Barta bounds for the 3sσ level of FN¹⁵⁺ at R = 1.2

An electron in ℝ³ has H = −½Δ − 9/r_A − 7/r_B in atomic units, with A and B fixed 1.2 apart. With ξ = (r_A+r_B)/1.2 and η = (r_B−r_A)/1.2, 3sσ is f(ξ)g(η), where f has 2 nodes and g has no node. We enclose its energy E without any integral.

Bounds are rounded outwards (lower ones down, upper ones up). Gaps come from the printed bounds.

For E = −(25/18)p², 2r_Ar_B(H−E) acts on fg as the sum of
X = −(ξ²−1)∂² − 2ξ∂ + p²(ξ²−1) − 19.2ξ and Y = −(1−η²)∂² + 2η∂ + p²(1−η²) − 2.4η.
X's third eigenvalue α and Y's lowest β grow with p and cancel at 3sσ, so α + β ≥ 0 at some p proves E ≥ −(25/18)p². Barta's inequality, applied between the nodes, keeps them within the ranges of Xf/f and Yg/g for trial functions with the right numbers of nodes. These ratios have poles unless Xf and Yg vanish at the nodes.

From below, take p = 2.388, t = (ξ−1)/(ξ+1) in [0,1), and f = (ξ+1)^(3.021) e^(−2.388ξ)h(t). Then Xf/f has the term (4.776×4.021 − 19.2)ξ ≥ 0.004296, and the rest is −17.4493 − 9.1264t − [t(1−t)²h″ + (1 − 5.51t − 5.042t²)h′]/h. Put h = (t−0.0777)(t−0.3174)exp(∫v dt) with v ≈ 0.0756 + 0.0054t, which makes Xf vanish at 0.0777 and 0.3174. That makes the rest
−1.5042 − 0.1121t + 0.1690t² − 0.0039t³ − 0.0008t⁴ − (3×10⁻⁵)t⁵,
whose turning and end values are −1.5042 at t = 0, −1.5230 at 0.34 and −1.4520 at 1. Adding the ξ term's 0.004296, α ≥ −1.519.
Put g = exp(∫v dη) with v = 1.267 + 0.855η. Then Yg/g = 5.7025 − 2.4η − 5.7025η² − (1−η²)(2.4603 + 2.1666η + 0.7310η²) + 2η(1.267 + 0.855η)
= 3.2423 − 2.0326η − 2.2633η² + 2.1666η³ + 0.7310η⁴,
whose turning and end values are 1.5760 at η = −1, 3.5976 at −0.32, 1.5764 at 0.80 and 1.8440 at 1. So β ≥ 1.576, α + β ≥ 0.057, and E ≥ −(25/18)(2.388)² ≥ −7.93. Here and below, coefficients are shown rounded, but each step and value uses the exact ones.

From above, take p = 2.368, and f = (ξ+1)^(3.054) e^(−2.368ξ)h(t). Then Xf/f has the term (4.736×4.054 − 19.2)ξ ≤ −0.000256, and the rest is −17.5177 − 9.3269t − [t(1−t)²h″ + (1 − 5.364t − 5.108t²)h′]/h. Put h = (t−0.0792)(t−0.321)exp(∫v dt) with v = ℓ + (t−0.0792)(t−0.321)(0.001), where ℓ ≈ 0.0949 − 0.0424t has the least degree that makes Xf vanish at 0.0792 and 0.321. That makes the rest
−1.8712 + 0.2703t − 0.4973t² − 0.0153t³ + 0.0114t⁴ − 0.0022t⁵ + (9×10⁻⁵)t⁶ − (1×10⁻⁶)t⁷,
whose turning and end values are −1.8712 at t = 0, −1.8347 at 0.27 and −2.1043 at 1. Adding the ξ term's −0.000256, α ≤ −1.834.
Put g = exp(∫v dη) with v = 1.961 + 0.15η. Then Yg/g = 5.6074 − 2.4η − 5.6074η² − (1−η²)(3.9955 + 0.5883η + 0.0225η²) + 2η(1.961 + 0.15η)
= 1.6119 + 0.9337η − 1.3344η² + 0.5883η³ + 0.0225η⁴,
whose turning and end values are −1.2220 at η = −1, 1.8219 at 0.57, 1.8145 at 0.86 and 1.8220 at 1. So β ≤ 1.822, α + β ≤ −0.012, and E ≤ −(25/18)(2.368)² ≤ −7.788.

At p = 2.388, α's floor −1.519 becomes −4.62 with the node 0.0777 at 0.0677, −36.71 with the node 0.0777 at 0.0877, −24.63 with the node 0.3174 at 0.3074 and −3.05 with the node 0.3174 at 0.3274. At p = 2.388, β's floor 1.576 becomes −0.69 without the coefficient 1.267 and −0.14 without the coefficient 0.855. Without (ξ+1)^(3.021), Xf/f would fall like −14.424ξ and give no bound.

Tuning p, the nodes and the polynomials in the two exponents, of the listed degrees in t and η, gives these bounds on E. It starts from a fit to the finite-difference results below. The slack is how far the floors lie under α and β at the true p.
degrees | lower | upper | gap/(−E) | slack under α, β | time
2, 0 | −9.56 | −6.65 | 37% | 0.0002, 4 | 0.1 s
2, 1 | −8.52 | −7.78 | 9.5% | 0.0002, 2 | 90 ms
3, 2 | −7.897 | −7.799 | 1.3% | <10⁻⁶, 0.3 | 0.1 s
3, 3 | −7.822 | −7.804 | 0.23% | <10⁻⁶, 0.04 | 0.1 s
4, 4 | −7.8092 | −7.8060 | 0.041% | <10⁻⁶, 0.006 | 0.1 s
5, 6 | −7.80746 | −7.80699 | 0.0060% | <10⁻⁶, 0.0007 | 0.2 s
6, 8 | −7.807243 | −7.807201 | 0.00054% | <10⁻⁶, 6×10⁻⁵ | 0.2 s

Finite differences, uncertified, give E ≈ −7.80722 and α = −β ≈ −1.805, with f vanishing at t ≈ 0.079 and 0.321. At degree 2, the best Yg/g touches its floor at −1.00 (weight 0.09) and 0.80 (weight 0.91), the weights being the Lagrange multipliers of the search for the highest floor. As a distribution these have ⟨η⟩ = 0.64 and ⟨η²⟩ = 0.67, against the true 0.75 and 0.63.